Temple's bound for Li₂H₆¹¹⁺ as a piece of the honeycomb lattice

Nuclei 1–8, of charges 3, 1, 1, 1, 1, 1, 1, 3, are fixed in the xy plane at (0,1), (1,2), (3,2), (4,1), (6,1), (7,0), (9,0) and (10,1), with x in units of 0.25 and y in units of 0.25√3. An electron in ℝ³, at distances r₁, …, r₈ from them, has H = −½Δ − 3/r₁ − 1/r₂ − … − 1/r₇ − 3/r₈ in atomic units. We enclose its ground energy E from a trial function's mean ⟨H⟩ and variance σ².

Bounds are rounded outwards (lower ones down, upper ones up), and gaps come from the printed numbers. Each basis's ⟨H⟩ and Eckart's numerator are rounded up, and ρ and Eckart's denominator down.

The point group C₂h makes the sites within {1,8}, {2,7}, {3,6} and {4,5} equivalent. The distances, which the sums use unrounded, are
site | to 1 | to 2 | to 3 | to 4 | to 5 | to 6 | to 7 | to 8 | others' charge/distance, summed | ⟨H⟩ in its 1s orbital
1 | 0 | 0.5 | 0.866 | 1 | 1.5 | 1.80 | 2.29 | 2.5 | 7.01 | −11.2
2 | 0.5 | 0 | 0.5 | 0.866 | 1.32 | 1.73 | 2.18 | 2.29 | 12.3 | −7.72
3 | 0.866 | 0.5 | 0 | 0.5 | 0.866 | 1.32 | 1.73 | 1.80 | 11.6 | −8.08
4 | 1 | 0.866 | 0.5 | 0 | 0.5 | 0.866 | 1.32 | 1.5 | 12.1 | −8.41

The ground state has no node, so the group leaves it unchanged, and all trial functions below are invariant too. If ρ is at most the next level of that symmetry, then ⟨(H−E)(H−ρ)⟩ ≥ 0, so E ≥ ⟨H⟩ − σ²/(ρ − ⟨H⟩) once ⟨H⟩ < ρ. Birman–Schwinger with N Sturmian shells on each of the 8 sites and a bounded tail certifies these floors under the first three such levels:
N | lowest | second | third | time
2 | −18.6 | −13.8 | −12.1 | 20 ms
4 | −13.7 | −10.9 | −8.02 | 30 ms
6 | −12.6 | −10.3 | −7.17 | 90 ms
8 | −12.4 | −10.1 | −6.99 | 0.2 s
12 | −12.23 | −9.922 | −6.914 | 3.1 s
So take ρ = −9.93.

As a first trial function u, add up
e^(−rᵢ²) + 10e^(−8rᵢ²) for i = 1,8;
2e^(−rᵢ²) + 4e^(−8rᵢ²) for i = 2,7;
−2e^(−rᵢ²) + 3e^(−8rᵢ²) for i = 3,6;
3e^(−rᵢ²) + 4e^(−8rᵢ²) for i = 4,5.
With T = −½Δ and V = T − H, normalized u has ⟨T⟩ = 3.01, ⟨V⟩ = 14.81, ‖Tu‖² = 35.8, 2⟨Tu,Vu⟩ = 138.8 and ⟨V²⟩ = 259.7. So ⟨H⟩ is in [−11.80, −11.79] and σ² = ‖Hu‖² − ⟨H⟩² ≈ 35.8 − 138.8 + 259.7 − 139.2, from unrounded integrals, is at most 17.6, which gives E ≥ −11.80 − 17.6/1.86 ≥ −21.3.

Now give each site Gaussians with exponents 0.2×2.5ʲ, j = 0–31 for s, 1–10 for p, 1–6 for d and 2–4 for f, and keep their combinations of that symmetry; the interval integrals take 25 s. Temple uses the Ritz vector, and Lehmann's bound is Temple's maximized over the basis, which grows in j or in angular momentum, whichever gives the smaller σ². The split is the percentage of σ² within 0.04 of a site, from 0.04 to 0.4, and beyond 0.4 (uncertified).
basis | size | ⟨H⟩ | σ² ≤ | split | Temple | Lehmann | its gap/(−E)
s, j≤3 | 16 | −11.84 | 13.6 | 36/53/11 | −19.0 | −15.2 | 28%
s, j≤6 | 28 | −12.10 | 10.7 | 79/17/4 | −17.1 | −13.5 | 11%
s, j≤10 | 44 | −12.112 | 2.92 | 66/22/12 | −13.46 | −12.68 | 4.7%
s, j≤15 | 64 | −12.112 | 1.18 | 17/52/31 | −12.66 | −12.52 | 3.3%
sp, j≤15 | 144 | −12.1854 | 0.242 | 84/9/7 | −12.293 | −12.249 | 0.52%
sp, j≤20 | 164 | −12.1854 | 0.0597 | 35/36/29 | −12.212 | −12.209 | 0.19%
spd, j≤20 | 236 | −12.18632 | 0.0224 | 93/4/3 | −12.1963 | −12.1950 | 0.071%
spd, j≤25 | 256 | −12.18632 | 0.00392 | 57/24/19 | −12.1881 | −12.1879 | 0.013%
spd, j≤31 | 280 | −12.186329 | 0.00195 | 13/48/39 | −12.18720 | −12.18698 | 0.0053%
spdf, j≤31 | 328 | −12.186346 | 0.000525 | 32/47/21 | −12.18658 | −12.18655 | 0.0017%
In the last row Temple's bound is 0.000525/2.26 ≈ 0.00023 under ⟨H⟩, and beats the Sturmian floor −12.23.

Raising the top exponent from 1.8×10⁷ to 1.8×10⁹ divides σ² by 5.7 and lifts Temple's bound by 0.0082, while the unrounded ⟨H⟩ moves by less than 10⁻⁹. A missing cusp costs variance in proportion to (charge × ψ)² at the site. The best ψ has |ψ| = 1.6 at {1,8}, |ψ| = 0.78 at {2,7}, |ψ| = 0.64 at {3,6} and |ψ| = 0.71 at {4,5}, which, counting every site, predicts shares of 94%, 2%, 2% and 2%; within 0.04 of the sites, the row spd, j≤20 has 94%, 2%, 2% and 2% (rounded to total 100%). In the row s, j≤6, Lehmann's vector cuts Temple's error, measured from −12.186346, 3.7-fold although only 60% of it is the wanted state; 40% is the last row's second Ritz state, at −9.87.

Leaving out some of the 328 functions moves the two unrounded bounds as follows:
left out | ⟨H⟩ rises by | Lehmann falls by
j>10 | 3.9×10⁻⁵ | 0.21
exponents up to 0.5 | 1.3×10⁻⁵ | 9.8×10⁻⁵
p | 0.00092 | 0.028
d | 0.00012 | 0.0034
f | 1.7×10⁻⁵ | 0.00043
those on {1,8} | 0.12 | 0.087
those on {2,7} | 0.0038 | 0.14
those on {3,6} | 0.0024 | 0.063
those on {4,5} | 0.0044 | 0.024

The second level's floor from N = 2, −13.8, is under E itself and can't serve as ρ. With ρ = −10.9 from N = 4, Temple's last gap would be 0.00041 in place of 0.00023. Ignoring symmetry, ρ couldn't exceed the first excited level, about −11.811 (uncertified), which would widen the gap at least 6.0-fold. Lehmann's method with two levels under ρ = −6.92 gives E ≥ −12.18644. Its floor for the second level of this symmetry, with the second Ritz value, puts that level in [−9.86909, −9.86895], which is [2.31725, 2.31749] above E. By Eckart's inequality, at most (⟨H⟩ − E)/(ρ − E) ≤ 9.4×10⁻⁵/2.25 ≤ 4.2×10⁻⁵ of the last Ritz vector's squared norm lies outside the true state. Altogether −12.18644 ≤ E ≤ −12.186346.